Temple's bound by hand for the lowest Pᵉ level of charges −3, −1, +12 with masses 5, 1, 20

Particles 1, 2 and 3 have charges −3, −1, +12 and masses 5, 1, 20, and move in continuous space. With ħ = 1,
H = p₁²/10 + p₂²/2 + p₃²/40 − 36/r₁ − 12/r₂ + 3/r₁₂,
where r₁ and r₂ are measured from particle 3 and p₃ = −p₁ − p₂.
The Pᵉ sector has L = 1 and even parity. It has no s orbitals, so its continuum starts at E∞ = −648, the 2p energy of the pair (1, 3), whose reduced mass is 4. Enclose its lowest level E₁ with a single exponential, relative to the binding energy B = E∞ − E₁.

Bounds are rounded outwards (lower ones down, upper ones up). Gaps and the final percentages come from the printed numbers.

Removing the recoil. Particle 3's kinetic energy and a share of particle 1's attraction form a hydrogenic problem, with no s wave in this sector, so p₃²/40 − 7.2/r₁ ≥ −20 × 7.2²/8. That leaves an atom with a fixed centre:
H ≥ H′ = p₁²/10 + p₂²/2 − 28.8/r₁ − 12/r₂ + 3/r₁₂ − 129.6

The next level. Removing the positive term 3/r₁₂ lowers the first levels to −666 (2p2p), −656 (2p3p) and −652.5 (2p4p). On 2p2p and 2p3p, r₁₂ has the matrix D ≈ [0.41839, −0.14703; −0.14703, 1.0424], and by Cauchy–Schwarz 1/r₁₂ is at least the operator that is D⁻¹ on them and 0 elsewhere (Bazley's projection). Adding 3D⁻¹ to their energies gives [−658.456, 1.064; 1.064, −652.972], with eigenvalues −658.655 and −652.773. 2p4p and the higher states stay put, so, rounding down, E₂ ≥ −652.78. With no level in between, (H − E₁)(H + 652.78) ≥ 0, which is Temple's E₁ ≥ ⟨H⟩ − σ²/(−652.78 − ⟨H⟩) for a state with ⟨H⟩ < −652.78 and variance σ².

An uncorrelated function. Take φ = A exp(−72r₁ − 2.2r₂), with wⱼ = xⱼ + iyⱼ, A = w₁z₂ − z₁w₂ and θᵢ the angle at particle i:
Hφ/φ = −650.541 − 7.38/r₂ + 3/r₁₂ − 7.92 cos θ₃.
Here ⟨1/r₂⟩ = 1.1, ⟨1/r₁₂⟩ ≈ 1.099 and ⟨cos θ₃⟩ = 0, so ⟨H⟩ ≈ −650.5410 − 8.1180 + 3.2970 = −655.362. Also ⟨1/r₁₂²⟩ ≈ 1.609, ⟨1/r₂²⟩ = 121/75, ⟨1/(r₂r₁₂)⟩ ≈ 1.609, ⟨cos² θ₃⟩ = 0.2 and ⟨cos θ₃/r₁₂⟩ ≈ 0.01112. The covariances of 1/r₂, 1/r₁₂ and cos θ₃ are
[0.403, 0.400, 0; 0.400, 0.401, 0.0111; 0, 0.0111, 0.200].
Weighted by the coefficients in Hφ/φ, the diagonal gives 21.95 + 3.61 + 12.55 and the cross terms −18.24, so σ² ≈ 19.87. Subtracting 19.87/2.582 gives −663.06 ≤ E₁ ≤ −655.362.

A correlated function. Take φ = A exp(−72r₁ − 3.4r₂ − 0.8r₁₂):
Hφ/φ = −654.453 − 4.86/r₂ + 4.92/r₁₂ − 11.52 cos θ₁ − 2.72 cos θ₂ − 12.24 cos θ₃.
Here ⟨1/r₂⟩ ≈ 2.09866, ⟨1/r₁₂⟩ ≈ 2.09432, ⟨cos θ₁⟩ ≈ 0.0470643, ⟨cos θ₂⟩ ≈ 0.996656 and ⟨cos θ₃⟩ ≈ 0.0110740, so ⟨H⟩ ≈ −654.4530 − 10.1995 + 10.3041 − 0.5422 − 2.7109 − 0.1355 = −657.737. The covariances of 1/r₂, 1/r₁₂, cos θ₁, cos θ₂ and cos θ₃ are
[1.4647, 1.4339, 0.039830, −0.0064206, −7.1340e-5; 1.4339, 1.4476, −3.0005e-4, −0.0063540, 0.039830; 0.039830, −3.0005e-4, 0.19977, −1.7650e-4, −0.19874; −0.0064206, −0.0063540, −1.7650e-4, 7.9781e-5, −1.7835e-4; −7.1340e-5, 0.039830, −0.19874, −1.7835e-4, 0.20007].
Weighted by the coefficients in Hφ/φ, the diagonal gives 34.60 + 35.04 + 26.51 + 0.0006 + 29.97 and the cross terms −124.95, so σ² ≈ 1.17. Subtracting 1.17/4.957 gives −657.974 ≤ E₁ ≤ −657.737.

For scale, a separate calculation with 111 Hylleraas terms gives −657.7484112 ≤ E₁ ≤ −657.7484026, whose upper end gives B ≈ 9.75. These are several choices of exp(−αr₁ − βr₂ + γr₁₂), some tuned on a coarse grid:
choice | α, β, γ | E₁ ≤ | σ² | E₁ ≥ | gap/B
hydrogenic | 72, 40/7, 0 | −656.623 | 99.4 | −682.5 | 2.7
tuned for ⟨H⟩ at γ = 0 | 72, 4.4, 0 | −657.660 | 46.55 | −667.20 | 0.98
tuned for Temple at γ = 0 | 72, 2.2, 0 | −655.362 | 19.87 | −663.06 | 0.79
tuned for ⟨H⟩ | 72, 3.6, −0.75 | −657.746 | 1.35 | −658.018 | 0.028
tuned for Temple | 72, 3.4, −0.8 | −657.737 | 1.17 | −657.974 | 0.024
exact cusps | 72, 40/7, 1.25 | −657.185 | 295.6 | −724.3 | 6.9

One more term, ψ = (1 + t f) A exp(−72r₁ − 3.4r₂ − 0.8r₁₂), with t chosen for the lower bound:
f | t | E₁ ≤ | σ² | E₁ ≥ | gap/B
r₁ | 0.023 | −657.7372 | 1.115 | −657.963 | 0.023
The table leaves out f = r₁₂, r₁₂², r₁r₂ cos θ₃, (r₁ − r₂)², r₁r₂, r₂, r₂² and (r₁₂ − r₂), each of which removes under 3% of the lower bound's error. For f = r₁, in Lehmann's form, E₁ ≥ −652.78 + ‖(H + 652.78)ψ‖²/⟨ψ|H + 652.78|ψ⟩ ≈ −652.78 − (25.745 − 3.1070t + 106.76t²)/(4.9571 + 0.35372t − 0.11743t²), which at t = 0.023 is at least −657.963.

Measured from −657.7484026, that function's upper bound is 0.11% of B higher and its lower bound 2.2% lower, against 85% without repulsion. Bazley's small matrix itself gives E₁ ≥ −658.66, which is 9.3% lower.